Weighted clusters for the mixed-spin (1, 1/2) Heisenberg model on a bond-depleted square lattice, J = (1, 1, 1)

Spins 1 (A sites) and 1/2 (B sites) sit on an infinite square lattice with 1/6 of its bonds removed. Its 2D cell has three sites (A, B1, B2), and B1(1,0) is B1 shifted by (1,0) cells. Each cell's five bonds form three symmetry classes:
class 1, J₁ = 1: A–B1, A–B2 (making three-site paths)
class 2, J₂ = 1: A–B1(1,0), A–B2(−1,0) (making three-site paths)
class 3, J₃ = 1: B1–B2(−1,1) (making dimers)
H = Σ J Sᵢ·Sⱼ counts each bond once, with ħ = 1. Bound the ground-state energy per site, e.

Bounds are rounded outwards (lower ones down, upper ones up). Unless stated otherwise, gaps and percentages come from the printed numbers.

Let c₁, c₂, c₃ be the means of ⟨S·S⟩ over each class. Then e = (2/3)c₁ + (2/3)c₂ + (1/3)c₃. Adding angular momenta shows c₁ + c₂ ≥ −3/2 on a two-arm star (B1, A, A(−1,0)) and c₁ + c₂ + c₃ ≥ −7/4 on a three-arm star (B1, B2(−1,1), A, A(−1,0)). Multiplying by 1/3 and 1/3 and summing gives e ≥ −1.0834.

Any state bounds e from above. These repeat a unit along the given cell vectors, perhaps with commuting or disjoint gates on top, so that interval arithmetic can evaluate them on the infinite lattice.
optimized unit | repeated by | e ≤
six unentangled spins | (1,0) (1,−2) | −0.75 + 10⁻⁶
six spins with 10 commuting gates exp(−iθSᶻSᶻ), one a bond, in local axes | (1,0) (1,−2) | −0.9318
two 12-site clusters | (4,0) (1,−2) | −0.9269
one 12-site cluster joined by two 4-site gates | (2,0) (1,−2) | −0.9688

For Anderson's cluster bound, spread one cell's total couplings, 2 for c₁, 2 for c₂ and 1 for c₃, over the matching terms in a cluster, to make an operator W. Averaged over its symmetry copies, ⟨W⟩ = 3e in the ground state, so e ≥ λ/3 for its lowest eigenvalue λ. The weights can be tuned, and other terms added with weights that cancel over equivalent places, since neither changes that average. These are six of 50 clusters tried with tuned weights, each the best trade-off of bound and simplicity in its size range, except V, picked as a weaker contrast:
I, B1 with its three neighbours and one further site: B1, A(−1,0), A, B2(−1,1), B2(−1,0)
II, a class-1 bond with four of its five neighbours and one further site: A, B1, A(−1,0), B2(−1,0), B1(1,0), B2(−1,1), B1(0,−1)
III, A with its four neighbours and four further sites: A, B1, B2, B1(1,0), B2(−1,0), A(1,0), A(−1,0), B1(1,−1), B2(−1,1)
IV, A with its four neighbours and six further sites: A, B1, B2, B1(1,0), B2(−1,0), A(1,0), A(−1,0), B1(1,−1), B2(−1,1), B1(0,−1), B2(0,1)
V, a square with its six neighbours and two further sites: A, B1, A(−1,0), B2(−1,0), B1(0,−1), B2(−1,1), B1(1,0), B2(−2,0), B2, B1(−1,0), B1(1,−1), B2(−2,1)
VI, A with its four neighbours and eight further sites: A, B1, B2, B1(1,0), B2(−1,0), A(1,0), A(−1,0), B1(1,−1), B2(−1,1), B1(0,−1), B2(0,1), B1(2,0), B2(−2,0)

The table has certified lower bounds on e, with the number of free weights in brackets. The gap is from a row's best bound to the best trial state's energy, relative to that energy's magnitude, 0.9688.
cluster | sites | bonds by class | equal weights | tuned weights | added pair terms | added four-site terms | gap | seconds
I | 5 | 2+2+1 | −1.0776 | −1.0644 (2) | none free | none free | 9.9% | <0.1
II | 7 | 2+3+2 | −1.0942 | −1.0583 (4) | −1.0571 (7) | −1.0570 (25) | 9.1% | 0.2
III | 9 | 4+4+2 | −1.0510 | −1.0312 (2) | none free | none free | 6.4% | 0.2
IV | 11 | 4+4+4 | −1.0324 | −1.0211 (3) | −1.0083 (7) | −1.0082 (25) | 4.1% | 1
V | 12 | 4+4+4 | −1.0751 | −1.0387 (3) | −1.0243 (10) | not run | 5.7% | 1
VI | 13 | 4+6+4 | −1.0664 | −1.0193 (4) | −1.0078 (13) | not run | 4.0% | 7
On VI, tuned weights close 48% of the gap from −1.0664 and added pair terms 12%. The 11 sites of IV beat the 12 of V by 0.0161.

Number the sites of IV from 1 to 11. Each row's terms share its weight evenly.
for | terms | equal weight | mean in a ground state of that W | tuned weight
c₁ | 1–2, 1–3 | 1 | −0.650 | 1.3
c₁ | 4–6, 5–7 | 1 | −0.774 | 0.7
c₂ | 1–4, 1–5 | 1 | −0.650 | 1.3
c₂ | 2–7, 3–6 | 1 | −0.774 | 0.7
c₃ | 2–9, 3–8 | 0.5 | −0.249 | 0.5
c₃ | 4–11, 5–10 | 0.5 | −0.249 | 0.5
Equal weights let c₂ be −0.774 on 2–7 but −0.650 on the equivalent 1–4. Tuning gives these two terms the weights 0.35 and 0.65, and both means become −0.700 in a mixture of the tuned W's lowest states. For total Sᶻ = 1, 2, 3, 4, 5, W's lowest levels are −3.0632, −3.0632, −3.0632, −2.3527, −1.4321, and no other sector goes below the least of them. With these rounded weights, interval Cholesky factorization proves W ≥ −3.0633, so e ≥ −1.0211.

That optimum still tells apart operators that the lattice makes equivalent. Added terms equalize the sets (a) and (b) in turn, each the best of up to four tried, using two of the four further free weights.
set | added terms | mean just before its turn | weight
(a) | S·S on 1–8, 1–9 | 0.369 | −0.24
(a) | S·S on 6–11, 7–10 | 0.463 | 0.24
(b) | S·S on 1–10, 1–11 | 0.347 | −0.24
(b) | S·S on 6–8, 7–9 | 0.463 | 0.24
The six earlier weights are now 1.34, 0.66, 1.34, 0.66, 0.5, 0.5. With this rounding, W ≥ −3.0252, so e ≥ −1.0084, a gain of 0.0127. With unrounded weights, the two steps bring 51% and 49% of the gain. The table's −1.0083 comes from a separate certificate, with all seven free weights tuned to seven decimals.

The best lower bound is the table's entry for VI with added pair terms, whose certificate isn't printed. So −1.0078 ≤ e ≤ −0.9688, which is 0.2188 to 0.2578 below the unentangled state's −0.75. Quantum Monte Carlo on 924 sites at temperature 1/20 gives an uncertified −0.9788 ± 0.0002, 74% of the way from the lower bound to the upper.
uncertified mean | optimum of cluster VI | best trial state | difference × coefficient in e
c₁ | −0.6918 | −0.6633 | 0.0190
c₂ | −0.6915 | −0.6633 | 0.0188
c₃ | −0.2568 | −0.2533 | 0.0012
The last column adds up to 0.0390, which is cluster VI's gap.

Retuning cluster IV, without added terms, at other values of J₃ gives these bounds, beside its uncertified means:
J₃ | e ≥ | c₁ | c₂ | c₃
0.25 | −0.9686 | −0.72 | −0.72 | −0.15
0.5 | −0.9829 | −0.71 | −0.71 | −0.19
0.75 | −1.0005 | −0.71 | −0.71 | −0.23
1.25 | −1.0445 | −0.69 | −0.69 | −0.30
1.5 | −1.0704 | −0.68 | −0.68 | −0.33
2 | −1.1292 | −0.66 | −0.66 | −0.38
Used as a trial state at another J₃, the original ground state has energy e + ((1/3)c₃)(J₃ − 1), which can't be below that row's bound. Since e ≤ −0.9688, J₃ = 2 gives c₃ ≥ (−1.1292 + 0.9688)/(1/3) ≥ −0.482 and J₃ = 0.25 gives c₃ ≤ (−0.9686 + 0.9688)/(−0.25) ≤ 0.000.